Temple's bound by hand for the lowest S level of charges −1, −1, +3 with masses 2, 1, ∞

Particles 1, 2 and 3 have charges −1, −1, +3 and masses 2, 1, ∞, and move in continuous space. With ħ = 1,
H = p₁²/4 + p₂²/2 − 3/r₁ − 3/r₂ + 1/r₁₂,
where r₁ and r₂ are measured from particle 3.
The S sector has L = 0 and even parity. Its continuum starts at E∞ = −9, the 1s energy of the pair (1, 3). Enclose its lowest level E₁ with a single exponential, relative to the binding energy B = E∞ − E₁.

Bounds are rounded outwards (lower ones down, upper ones up). Gaps and the final percentages come from the printed numbers.

The next level. Removing the positive term 1/r₁₂ lowers the first levels to −13.5 (1s1s), −10.125 (1s2s) and −9.5 (1s3s). On 1s1s and 1s2s, r₁₂ has the matrix D ≈ [0.5710, −0.1730; −0.1730, 2.019], and by Cauchy–Schwarz 1/r₁₂ is at least the operator that is D⁻¹ on them and 0 elsewhere (Bazley's projection). Adding D⁻¹ to their energies gives [−11.7020, 0.1541; 0.1541, −9.6165], with eigenvalues −11.713 and −9.605. 1s3s and the higher states stay put, so, rounding down, E₂ ≥ −9.61. With no level in between, (H − E₁)(H + 9.61) ≥ 0, which is Temple's E₁ ≥ ⟨H⟩ − σ²/(−9.61 − ⟨H⟩) for a state with ⟨H⟩ < −9.61 and variance σ².

An uncorrelated function. Take φ = exp(−6r₁ − 2.4r₂), with θᵢ the angle at particle i:
Hφ/φ = −11.88 − 0.6/r₂ + 1/r₁₂.
Here ⟨1/r₂⟩ = 2.4 and ⟨1/r₁₂⟩ = 708/343, so ⟨H⟩ ≈ −11.8800 − 1.4400 + 2.0641 = −11.2559, which rounds up to −11.255. Also ⟨1/r₁₂²⟩ = 928/49 − (12800/1029) ln(5/2) ≈ 7.541, ⟨1/r₂²⟩ = 11.52 and ⟨1/(r₂r₁₂)⟩ = 1728/245. The covariances of 1/r₂ and 1/r₁₂ are
[5.76, 2.10; 2.10, 3.28].
Weighted by the coefficients in Hφ/φ, the diagonal gives 2.07 + 3.28 and the cross terms −2.52, so σ² ≈ 2.83. Subtracting 2.83/1.645 gives −12.98 ≤ E₁ ≤ −11.255.

A correlated function. Take φ = exp(−6r₁ − 2.8r₂ + 0.4r₁₂):
Hφ/φ = −13.04 − 0.2/r₂ + 0.4/r₁₂ + 1.2 cos θ₁ + 1.12 cos θ₂.
Here ⟨1/r₂⟩ = 9372/3815, ⟨1/r₁₂⟩ = 1092/545, ⟨cos θ₁⟩ = 131/327 and ⟨cos θ₂⟩ = 655/763, so ⟨H⟩ ≈ −13.0400 − 0.4913 + 0.8015 + 0.4807 + 0.9615 = −11.2876, which rounds up to −11.287. The covariances of 1/r₂, 1/r₁₂, cos θ₁ and cos θ₂ are
[6.29, 2.05, 0.342, −0.313; 2.05, 2.95, −0.0888, −0.190; 0.342, −0.0888, 0.280, −0.0317; −0.313, −0.190, −0.0317, 0.0687].
Weighted by the coefficients in Hφ/φ, the diagonal gives 0.252 + 0.472 + 0.403 + 0.086 and the cross terms −0.693, so σ² ≈ 0.520. Subtracting 0.520/1.677 gives −11.598 ≤ E₁ ≤ −11.287.

For scale, a separate calculation with 91 Hylleraas terms gives −11.309607 ≤ E₁ ≤ −11.309554, whose upper end gives B ≈ 2.31. These are several choices of exp(−αr₁ − βr₂ + γr₁₂), some tuned on a coarse grid:
choice | α, β, γ | E₁ ≤ | σ² | E₁ ≥ | gap/B
hydrogenic | 6, 3, 0 | −11.055 | 4.45 | −14.14 | 1.3
tuned for ⟨H⟩ at γ = 0 | 5.8, 2.4, 0 | −11.261 | 3.01 | −13.09 | 0.79
tuned for Temple at γ = 0 | 6, 2.4, 0 | −11.255 | 2.83 | −12.98 | 0.75
tuned for ⟨H⟩ | 6, 2.6, 0.3 | −11.295 | 0.836 | −11.792 | 0.22
tuned for Temple | 6, 2.8, 0.4 | −11.287 | 0.520 | −11.598 | 0.13
exact cusps | 6, 3, 2/3 | −11.246 | 1.111 | −11.926 | 0.29

One more term, ψ = (1 + t f) exp(−6r₁ − 2.8r₂ + 0.4r₁₂), with t chosen for the lower bound:
f | t | E₁ ≤ | σ² | E₁ ≥ | gap/B
r₁₂² | −0.074 | −11.2757 | 0.464 | −11.555 | 0.12
r₁r₂ cos θ₃ | 0.26 | −11.2968 | 0.355 | −11.508 | 0.091
(r₁ − r₂)² | 0.038 | −11.291 | 0.490 | −11.583 | 0.13
r₂ | −0.069 | −11.278 | 0.5074 | −11.583 | 0.13
r₂² | 0.14 | −11.292 | 0.4895 | −11.584 | 0.13
(r₁₂ − r₂) | 0.04 | −11.284 | 0.507 | −11.587 | 0.13
The table leaves out f = r₁₂, r₁r₂ and r₁, each of which removes under 3% of the lower bound's error. For f = r₁r₂ cos θ₃, in Lehmann's form, E₁ ≥ −9.61 + ‖(H + 9.61)ψ‖²/⟨ψ|H + 9.61|ψ⟩ ≈ −9.61 − (3.3341 − 1.0749t + 1.8997t²)/(1.6777 + 0.038077t − 0.14707t²), which at t = 0.26 is at least −11.508.

Measured from −11.309554, that function's upper bound is 0.55% of B higher and its lower bound 8.6% lower, against 95% without repulsion. Bazley's small matrix itself gives E₁ ≥ −11.72, which is 18% lower.